The head of the 1 ← 0 band of ²⁶Mg³²S⁻

For the ²Σ⁺ state of ²⁶Mg³²S⁻, with electron spin ignored, let ρ = r/(2.23 Å) > 0 be the scaled bond length and z = 1 − 1/ρ. At rotational quantum number J, in cm⁻¹,

H_J = 0.2365(−d²/dρ² + J(J + 1)/ρ²) + V, V = 219700z² − 272000z³ − 512000z⁴ − 876000z⁵ + 11000000z⁶.

The constant B = 0.2365 belongs to the reduced mass 14.334 u. V was fitted to B3LYP/def2-TZVPPD energies from 1.98 to 2.65 Å (rms error 3 cm⁻¹ about its unrounded minimum) and made to keep a single well outside that range; the rounded numbers define H_J.

Its eigenvalues are E(v, J), v = 0, 1, …. The R branch has lines R(J) = E(1, J + 1) − E(0, J). Find a J at which they stop rising and turn back, and prove it. All claims are about this model, not about experiment.

Bounds, including derived ones, are rounded outwards (lower ones down, upper ones up). Widths come from the rounded bounds, not all of which are printed.

An uncertified grid solution has rotational constants B₀ = 0.235667 and B₁ = 0.233974. With m = J + 1 the lines are then near 449.73 + 0.469641m − 0.001693m², highest at J ≈ 137.7. The centrifugal term −4Dm³, with D = 0.2365²/219700 = 2.55×10⁻⁷, moves this to 123.7, and the grid's own lines peak at J = 117. A proof needs opposite signs for

R(117) − R(116) = E(1, 118) − E(1, 117) − E(0, 117) + E(0, 116),
R(118) − R(117) = E(1, 119) − E(1, 118) − E(0, 118) + E(0, 117).

Upper bounds alone decide neither. Sharp lower bounds up to v = 1 need a rough one on v = 2. Sturm's theorem gives V ≥ 143000(z + 0.005)² − 11 on z < 1. This Kratzer potential has the exact levels 143000·1.005²·(1 − g/n²) − 11, with g = 143000/0.2365 = 604651.163 and n = v + ½ + √(g + (J + ½)²). Hence E(2, 116) ≥ 4053.8 (n = 788.771844), E(2, 117) ≥ 4106.8 (n = 788.920633), E(2, 118) ≥ 4160.1 (n = 789.070666) and E(2, 119) ≥ 4213.9 (n = 789.221941).

At J = 118, the 2 functions ρ^(928.3 + k) exp(−910ρ), k = 0, 1, have Ritz values θ = 3485.52, 3910.84, rounded up. The residuals (H − θᵢ)φᵢ of the Ritz vectors have the Gram matrix

G ≈ [84.34, −36.26; −36.26, 320.8].

The distances to 4160.1 are d = 674.6, 249.3. Lehmann's lower bounds are the eigenvalues of the matrix form of Temple's formula,

θᵢδᵢⱼ − Gᵢⱼ/√(dᵢdⱼ) ≈ [3485.39, 0.09; 0.09, 3909.55],

namely E(0, 118) ≥ 3485.39 and E(1, 118) ≥ 3909.55.

The table's first two rows take their upper bounds from ρ^928.3 to ρ^929.3, times exp(−910ρ), and each later row adds one power at either end. Widths of enclosures are relative to 2B = 0.473, the spacing of lines near the band's origin. Bounds that are not printed are kept to 7 decimals. Lehmann's times leave out optimizing the Kratzer potential and the exponents.

lower bounds | width of E(0, 118) | width of E(1, 118) | R(117) − R(116) | R(118) − R(117) | time
Kratzer | 8260% | 22600% | [−146, 146] | [−146, 146] | 200 ms
Lehmann, 2 functions | 27% | 273% | [−1.5, 1.5] | [−1.5, 1.5] | 20 ms
Lehmann, 4 functions | 0.064% | 257% | [−1.3, 1.3] | [−1.3, 1.3] | 20 ms
Lehmann, 6 functions | 0.017% | 0.32% | [−0.0013, 0.0021] | [−0.0062, −0.0029] | 30 ms
Lehmann, 8 functions | 4.2×10⁻⁵% | 0.031% | [0.00024, 0.00053] | [−0.00469, −0.00438] | 40 ms
Lehmann, 10 functions | 2.1×10⁻⁵% | 0.00025% | [0.0003904, 0.0003930] | [−0.0045285, −0.0045257] | 40 ms

Both signs are first decided with 8 functions. The last row gives

J | E(0, J) | E(1, J + 1) | R(J)
116 | [3378.0426174, 3378.0426175] | [3857.0970675, 3857.0970687] | [479.0544500, 479.0544513]
117 | [3431.5330144, 3431.5330145] | [3910.5878562, 3910.5878574] | [479.0548417, 479.0548430]
118 | [3485.4516561, 3485.4516562] | [3964.5019707, 3964.5019721] | [479.0503145, 479.0503160]

So the R branch of ²⁶Mg³²S⁻ turns back at J = 117, about 29.3 cm⁻¹ above the band's origin. The rigid estimate 137.7 is 21 lines too late, and the corrected one, 123.7, is 7 lines too late.

Gaps and ratios use the printed bounds unless stated. Intermediate decimals and uncertified values are each rounded from full precision.